A band-filling lower bound for the infinite-U Hubbard model on the rectangular lattice at n = 2/5

Spin-½ electrons move on an infinite two-dimensional lattice, and the operators c are projected so that no site is doubly occupied. The bond vectors, in the lattice basis, are of two types:
  α (chains): (1,0), with t = 1
  β (between chains): (0,1), with t = 0.8
Each site has four bonds.

  H = −Σ_bonds t T_ij,

with T_ij = Σ_σ (c†_iσ c_jσ + h.c.) and n_i = n_i↑ + n_i↓. There are n = 2/5 electrons per site, and e is the ground-state energy per site. How well does Pauli's principle for the projected operators bound e?

Bounds are rounded outwards (lower ones down, upper ones up), and a tiny safety margin can shift even round values. Gaps and percentages come from the printed numbers.

All sites are equivalent, so a ground state averaged over lattice symmetries and spin rotations has ⟨n_iσ⟩ = 1/5. The projected operators obey {c_iσ, c†_jσ} = δ_ij (1 − n_i,−σ), so a level ε of the hopping matrix holds at most 4/5 of an electron of each spin. For any μ,
  e ≥ 0.4μ + 2 avg f(ε), with f = min(0, τ) and τ = (4/5)(ε − μ),
where avg is the mean over the levels.

The band is ε = −2 cos k₁ − 1.6 cos k₂. Let w sum the products of t over the walks of j steps from the origin to each site. By j:
    1: 1 on (−1,0), (1,0); 0.8 on (0,−1), (0,1). Σw² = 3.28.
    2: 3.28 on (0,0); 1.6 on (−1,−1), (−1,1), (1,−1), (1,1); 1 on (−2,0), (2,0); 0.64 on (0,−2), (0,2). Σw² = 23.8176.
    3: 6.84 on (−1,0), (1,0); 6.336 on (0,−1), (0,1); 2.4 on (−2,−1), (−2,1), (2,−1), (2,1); 1.92 on (−1,−2), (−1,2), (1,−2), (1,2); 1 on (−3,0), (3,0); 0.512 on (0,−3), (0,3). Σw² = 214.17088.
    4: 23.8176 on (0,0); 15.744 on 4 sites; 11.68 on (−2,0), (2,0); 9.3184 on (0,−2), (0,2); 3.84 on 4 sites; 3.2 on 4 sites; 2.048 on 4 sites; 1 on (−4,0), (4,0); 0.4096 on (0,−4), (0,4). Σw² ≈ 2124.3.
    5: 60.688 on (−1,0), (1,0); 57.9968 on (0,−1), (0,1); 31.36 on 4 sites; 27.392 on 4 sites; 17.8 on (−3,0), (3,0); 11.8784 on (0,−3), (0,3); 6.4 on 4 sites; 5.12 on 4 sites; 4 on 4 sites; 2.048 on 4 sites; 1 on (−5,0), (5,0); 0.32768 on (0,−5), (0,5). Σw² ≈ 22296.
The moment M_j = avg ε^j is (−1)^j w at the start, and M_2j = Σw². So M_2 = 3.28, M_4 = 23.8176, M_6 = 214.17088 and M_8 ≈ 2124.3, and odd ones vanish. Numbers marked ≈ are rounded from exact fractions, which the later steps use.

A site's |t| add up to 3.6, so x = ε/3.6 lies in [−1, 1], and any polynomial p(x) ≤ f there gives a bound. It suffices that p ≤ 0 and p ≤ τ, which exact root isolation confirms. The mean of x^j is M_j/3.6^j, shown rounded where it is long.
  μ = −1: τ = 0.8ε + 0.8, p = −1.252x² + 0.744x − 0.112, and −0.4 + 2(−0.112 − 1.252 × 41/162) gives e ≥ −1.2578.
  μ = −1.7: τ = 0.8ε + 1.36, p = −0.553x⁴ + 0.901x³ − 0.401x² + 0.028x − 0.001, and −0.68 + 2(−0.001 − 0.401 × 41/162 − 0.553 × 0.14180) gives e ≥ −1.0419.
  μ = −1.4: τ = 0.8ε + 1.12, p = 1.044x⁶ − 0.888x⁵ − 1.466x⁴ + 1.785x³ − 0.457x² − 0.017x − 0.002, and −0.56 + 2(−0.002 − 0.457 × 41/162 − 1.466 × 0.14180 + 1.044 × 0.098389) gives e ≥ −1.0057.
For the last, with each entry rounded from its exact value:
ε | τ | f | p
−3.6 | −1.760 | −1.760 | −1.761
−2.7 | −1.040 | −1.040 | −1.067
−1.8 | −0.320 | −0.320 | −0.378
−0.9 | 0.400 | 0 | −0.059
0 | 1.120 | 0 | −0.002
0.9 | 1.840 | 0 | −0.013
1.8 | 2.560 | 0 | −0.005
2.7 | 3.280 | 0 | −0.008
3.6 | 4.000 | 0 | −0.001

Upper bounds come from trial states. Uncorrelated sites, filled at random, have energy 0. A Fermi sea with one fixed spin direction on each site (a net spin of 0.20 per site) gives e ≤ −0.7198. Separate strips holding 7/8 of the bonds, in matrix-product states of bond dimension 120, give e ≤ −0.7507. A gap is the distance from a lower bound to −0.7507, relative to the energy 0.7507 gained over the uncorrelated sites.

Higher degrees use longer walks:
highest degree allowed | μ | lower bound | gap | seconds
2 | −1 | −1.2578 | 68% | 0.1
4 | −1.7 | −1.0419 | 39% | 0.1
6 | −1.4 | −1.0057 | 34% | 0.2
8 | −1.32 | −0.9850 | 31% | 0.2
12 | −1.4 | −0.9685 | 29% | 0.3
16 | −1.32 | −0.9609 | 28% | 0.3
24 | −1.32 | −0.9548 | 27% | 0.5

Without the projection, the degree-24 bound on the free band is −1.0421, a gap of 39%. The table's last row closes 30% of that.

Anderson's bound instead spreads one cell of H − μN over equivalent terms of an operator h on the sites 01 02 10 11 12 21, numbered from 1, and takes its lowest level over all particle numbers. Sites are named by position, so 10 is the site at (1,0). The best weights, at μ = −0.44, round to
  h = −0.47 T_14 − 0.13 T_25 − 0.4 T_46 − 0.13 T_12 − 0.32 T_34 − 0.35 T_45 + 0.06 n_1 + 0.01 n_2 − 0.01 n_3 + 0.36 n_4 + 0.02 n_5.
With 0, 1, 2, … electrons the lowest levels are about 0.00, −0.62, −0.846, −0.846, −0.78, −0.56, 0.44. The proved minimum gives e ≥ −0.8464 − 0.44 × 0.4 = −1.0224. A separate certificate, not shown, has less rounded coefficients, and its own minimum over all particle numbers gives −1.0223.
Below, n varies, and new upper bounds are from mean-field states.
n | no projection | degree 24 | cluster | upper bound
1/8 | −0.4095 | −0.4068 | −0.4501 | −0.3678
1/4 | −0.7395 | −0.7181 | −0.8011 | −0.5930
2/5 | −1.0421 | −0.9548 | −1.0223 | −0.7507
1/2 | −1.1935 | −1.0265 | −1.0430 | −0.7433
3/4 | −1.4262 | −0.9073 | −0.7724 | −0.5930
7/8 | −1.4801 | −0.6267 | −0.4501 | −0.3678
The cluster beats the degree-24 bound at n = 3/4 and 7/8.

Result: −0.9548 ≤ e ≤ −0.7507, a gap of 27%. The lower bound comes from band filling at degree 24, by a separate certificate that is not shown. The best mean-field energy found, −0.7198, is too high by 0.0309 to 0.2350.